Completing the square for a well between two plateaus

(a) A particle on the line has H = −d²/dx² + V with V = 8 tanh⁴x − tanh²x + 9 tanh x (ħ²/2m = 1). E₀ is its lowest energy. Bound E₀ from below by factorizing H, and from above by a trial state.
(b) As in (a), with V = 12 tanh⁴x − tanh²x + 9 tanh x.
(c) As in (a), with V = 36 tanh⁴x − tanh²x + 9 tanh x.

Bounds are rounded outwards (lower ones down, upper ones up). Gaps, and the percentages by which bounds miss, come from the rounded numbers as printed.

(a) Put t = tanh x ∈ (−1, 1), so that t′ = 1 − t² and V = 8t⁴ − t² + 9t, which tends to −2 on the left and 16 on the right.

For real W(x), integrating ‖ψ′ + Wψ‖² by parts gives H = A†A + U, with A = d/dx + W and U = V + W′ − W². As A†A ≥ 0, E₀ ≥ inf U, and a number lies under U if the difference can be written with no negative term.

With W = at³, U = −a²t⁶ + (8 − 3a)t⁴ + (3a − 1)t² + 9t, and inf U is largest near a = 1.40. For W = t³,
  W′ = 3t² − 3t⁴ and W² = t⁶
  U = −t⁶ + 5t⁴ + 2t² + 9t
  U + 1113/256 = −t⁶ + 5t⁴ + 2t² + 9t + 1113/256 = (t + 3/4)²[(t − 3/4)²[(t + 1)(1 − t) + 23/8] + 595/128] + (519/256)(t + 1/2)² ≥ 0
so E₀ ≥ −1113/256 > −4.348.

With W = bt² + a, U = (8 − b²)t⁴ − 2bt³ − (2ab + 1)t² + (2b + 9)t − a², and inf U is largest near a = 1.53 and b = −2.58. For W = 31/20 − 13t²/5,
  W′ = 26t³/5 − 26t/5 and W² = 169t⁴/25 − 403t²/50 + 961/400
  U = 31t⁴/25 + 26t³/5 + 353t²/50 + 19t/5 − 961/400
  U + 78/25 = (t + 1/2)²[(t + 1)(31t/25 + 68/25) + 7/100] + (1/50)(t + 1) ≥ 0
so E₀ ≥ −78/25 = −3.12.

Upper bound. The mean energy of any trial state is at least E₀. Take ψ = φ = e^(−17x/6) (sech x)^(11/3), so that ψ′/φ = −11t/3 − 17/6. Averaging over the normalized φ², (n + 22/3)⟨tⁿ⁺¹⟩ = n⟨tⁿ⁻¹⟩ − (17/3)⟨tⁿ⟩, so ⟨t⟩ = −17/22, ⟨t²⟩ = 71/110 and ⟨t⁴⟩ = 47081/95480. Then
  kinetic = ⟨121t²/9 + 187t/9 + 289/36⟩ = 781/90 − 289/18 + 289/36 = 13/20
  potential = ⟨8t⁴ − t² + 9t⟩ = 47081/11935 − 71/110 − 153/22 = −8725/2387
and E₀ ≤ 13/20 − 8725/2387 < −3.005.

So −3.120 ≤ E₀ ≤ −3.005, a gap of 11% of the binding energy (1.02 below the continuum at −2). Numerically (uncertified) E₀ ≈ −3.0242. On the same scale the lower bounds −4.348 and −3.120 miss it by 130% and 9.4%, and the upper by 1.9%. In the numerical state, and for the last W, ⟨A†A⟩ makes up 31% of E₀ + 78/25 and ⟨U + 78/25⟩ the other 69%.

(b) Put t = tanh x ∈ (−1, 1), so that t′ = 1 − t² and V = 12t⁴ − t² + 9t, which tends to 2 on the left and 20 on the right.

With W = at³, U = −a²t⁶ + (12 − 3a)t⁴ + (3a − 1)t² + 9t, and inf U is largest near a = 2.21. For W = 2t³,
  W′ = 6t² − 6t⁴ and W² = 4t⁶
  U = −4t⁶ + 6t⁴ + 5t² + 9t
  U + 25/8 = −4t⁶ + 6t⁴ + 5t² + 9t + 25/8 = (t + 1/2)²[4(t + 1)(1 − t)(t − 1/2)² + 19/6] + (49/12)(t + 5/7)² ≥ 0
so E₀ ≥ −25/8 = −3.125.

With W = bt² + a, U = (12 − b²)t⁴ − 2bt³ − (2ab + 1)t² + (2b + 9)t − a², and inf U is largest near a = 1.18 and b = −3.13. For W = 23/20 − 31t²/10,
  W′ = 31t³/5 − 31t/5 and W² = 961t⁴/100 − 713t²/100 + 529/400
  U = 239t⁴/100 + 31t³/5 + 613t²/100 + 14t/5 − 529/400
  U + 37/20 = (t + 3/4)²[(239/100)(t + 523/956)² + 5653/38240] + (11t/320 + 43/1024) ≥ 0
so E₀ ≥ −37/20 = −1.85.

Upper bound. Take ψ = φ = e^(−5x/2) sech⁴x, so that ψ′/φ = −4t − 5/2. Averaging over the normalized φ², (n + 8)⟨tⁿ⁺¹⟩ = n⟨tⁿ⁻¹⟩ − 5⟨tⁿ⟩, so ⟨t⟩ = −5/8, ⟨t²⟩ = 11/24 and ⟨t⁴⟩ = 151/528. Then
  kinetic = ⟨16t² + 20t + 25/4⟩ = 22/3 − 25/2 + 25/4 = 13/12
  potential = ⟨12t⁴ − t² + 9t⟩ = 151/44 − 11/24 − 45/8 = −175/66
and E₀ ≤ 13/12 − 175/66 = −69/44 < −1.568.

So −1.850 ≤ E₀ ≤ −1.568, a gap of 11% of the zero-point energy (2.59). Numerically (uncertified) E₀ ≈ −1.6133. On the same scale the lower bounds −3.125 and −1.850 miss it by 58% and 9.1%, and the upper by 1.7%. In the numerical state, and for the last W, ⟨A†A⟩ makes up 53% of E₀ + 37/20 and ⟨U + 37/20⟩ the other 47%.

(c) Put t = tanh x ∈ (−1, 1), so that t′ = 1 − t² and V = 36t⁴ − t² + 9t, which tends to 26 on the left and 44 on the right.

With W = at², U = (36 − a²)t⁴ − 2at³ − t² + (2a + 9)t, and inf U is largest near a = −4.66. For W = −4t²,
  W′ = 8t³ − 8t and W² = 16t⁴
  U = 20t⁴ + 8t³ − t² + t
  U + 5/8 = 20t⁴ + 8t³ − t² + t + 5/8 = 20(t² + t/5 − 1/8)² + (16/5)(t + 5/16)² ≥ 0
so E₀ ≥ −5/8 > −0.63.

With W = kt² + bt + a, U = (36 − k²)t⁴ − (2bk + 2k)t³ − (2ak + b² + b + 1)t² + (−2ab + 2k + 9)t + b − a², and inf U is largest near a = 1.07, b = 2.19 and k = −3.06. For W = −7t²/2 + 2t + 1,
  W′ = 7t³ − 2t² − 7t + 2 and W² = 49t⁴/4 − 14t³ − 3t² + 4t + 1
  U = 95t⁴/4 + 21t³ − 2t + 1
  U − 11/15 = 95t⁴/4 + 21t³ − 2t + 4/15 = (95/4)(t² + 42t/95 − 1/10)² + (41/380)(t + 19/41)² + 59/9840 ≥ 0
so E₀ ≥ 11/15 > 0.73.

Upper bound. Take ψ = φ = e^(−x) sech⁴x, so that ψ′/φ = −4t − 1. Averaging over the normalized φ², (n + 8)⟨tⁿ⁺¹⟩ = n⟨tⁿ⁻¹⟩ − 2⟨tⁿ⟩, so ⟨t⟩ = −1/4, ⟨t²⟩ = 1/6 and ⟨t⁴⟩ = 2/33. Then
  kinetic = ⟨16t² + 8t + 1⟩ = 8/3 − 2 + 1 = 5/3
  potential = ⟨36t⁴ − t² + 9t⟩ = 24/11 − 1/6 − 9/4 = −31/132
and E₀ ≤ 5/3 − 31/132 = 63/44 < 1.44.

So 0.73 ≤ E₀ ≤ 1.44, a gap of 17% of the zero-point energy (4.14). Numerically (uncertified) E₀ ≈ 1.302. On the same scale the lower bounds −0.63 and 0.73 miss it by 47% and 14%, and the upper by 3.3%. In the numerical state, and for the last W, ⟨A†A⟩ makes up 29% of E₀ − 11/15 and ⟨U − 11/15⟩ the other 71%.